Quantum Max Cut on a tree with 14 vertices

On 14 qubits, hᵢⱼ = (1 − SWAPᵢⱼ)/2 projects on a singlet. Bound the top eigenvalue λ of Σ hᵢⱼ over the 13 edges 1–2, 2–3, 3–4, 4–5, 4–6, 4–9, 4–13, 6–7, 7–8, 9–10, 10–11, 11–12, 13–14.

Bounds are rounded outwards (lower ones down, upper ones up). Percentages come from the printed bounds, and the share of λ that the matching achieves is rounded down.

Any state's score bounds λ from below. A maximum cut, {1,3,5,6,8,9,11,13} | {2,4,7,10,12,14}, takes every edge, and scores 13/2 as a product state. Singlets on the matching 2–3, 4–6, 7–8, 9–10, 11–12, 13–14 leave 1/4 on the other edges, and score 6 + 7/4 = 7.75.

From above, a star of d edges has Σh ≤ (d+1)/2, so the positive parts of 2⟨h⟩ − 1 form a fractional matching. Its dual, yᵢ + yⱼ ≥ 1 with y = 1 on {2,4,7,9,11,13} (0 elsewhere), gives λ ≤ (13 + 6)/2 = 9.5.

Squares of Hermitian operators are nonnegative, and expand by h² = h and {hᵢⱼ, hᵢₖ} = (hᵢⱼ + hᵢₖ − hⱼₖ)/2. Images are under (1 8)(2 7)(3 6).
  (3 − 2(h₁,₂ + h₂,₃))² = 9 − 6(h₁,₂ + h₂,₃) − 2h₁,₃, weight 50, 2 images
  (5 − 2(h₃,₄ + h₄,₅ + h₄,₆) − (h₄,₉ + h₄,₁₃))² = 25 − 10(h₃,₄ + h₄,₅ + h₄,₆) − 5.5(h₄,₉ + h₄,₁₃) − 2(h₃,₅ + h₃,₆ + h₅,₆) − (h₃,₉ + h₃,₁₃ + h₅,₉ + h₅,₁₃ + h₆,₉ + h₆,₁₃) − 0.5h₉,₁₃, weight 30
  (4 − 2h₄,₉ − 3h₉,₁₀)² = 16 − 9h₄,₉ − 12h₉,₁₀ − 3h₄,₁₀, weight 15
  (4 − 3h₉,₁₀ − 2h₁₀,₁₁)² = 16 − 12h₉,₁₀ − 9h₁₀,₁₁ − 3h₉,₁₁, weight 10
  (6 − 3h₁₀,₁₁ − 5h₁₁,₁₂)² = 36 − 19.5h₁₀,₁₁ − 27.5h₁₁,₁₂ − 7.5h₁₀,₁₂, weight 11
  (6 − 2h₄,₁₃ − 5h₁₃,₁₄)² = 36 − 15h₄,₁₃ − 30h₁₃,₁₄ − 5h₄,₁₄, weight 9
The weighted sum is ≥ 0, with constant 2×50×9 + 30×25 + 15×16 + 10×16 + 11×36 + 9×36 = 2770. Dropping non-edges, each coefficient of −h should reach 300:
  1–2, 7–8: 50×6 = 300
  2–3, 6–7: 50×6 = 300
  3–4, 4–6: 30×10 = 300
  4–5: 30×10 = 300
  4–9: 30×5.5 + 15×9 = 300
  4–13: 30×5.5 + 9×15 = 300
  9–10: 15×12 + 10×12 = 300
  10–11: 10×9 + 11×19.5 = 304.5
  11–12: 11×27.5 = 302.5
  13–14: 9×30 = 270, short by 30
Since h ≤ 1, λ ≤ (2770 + 30)/300 < 9.3334.

Diagonalization certifies 8.9447 ≤ λ ≤ 8.9448. Measured from the lower end, the stars are 6.2% off and these squares 4.3%. At level k of a hierarchy, a semidefinite program finds the best sum of squares of degree-k polynomials in Paulis or swaps:
  Pauli level 1 (61 moments): λ ≤ 13.0001, 45% off
  swap level 1 (1714 moments, 2 s): λ ≤ 8.9848, 0.45% off
  Pauli level 2 (1714 moments, 3 s): λ ≤ 8.9646, 0.22% off

Uncertified ⟨h⟩ at swap level 1 (in brackets, the top eigenstate), for one edge of each symmetry class: 0.81 (0.83) on 1–2, 0.67 (0.65) on 2–3, 0.58 (0.57) on 3–4, 0.67 (0.68) on 4–5, 0.50 (0.48) on 4–9, 0.47 (0.45) on 4–13, 0.87 (0.87) on 9–10, 0.53 (0.52) on 10–11, 0.90 (0.92) on 11–12, 0.94 (0.94) on 13–14.

By the printed squares alone, the matching achieves 7.75/9.3334 ≥ 83.0% of λ.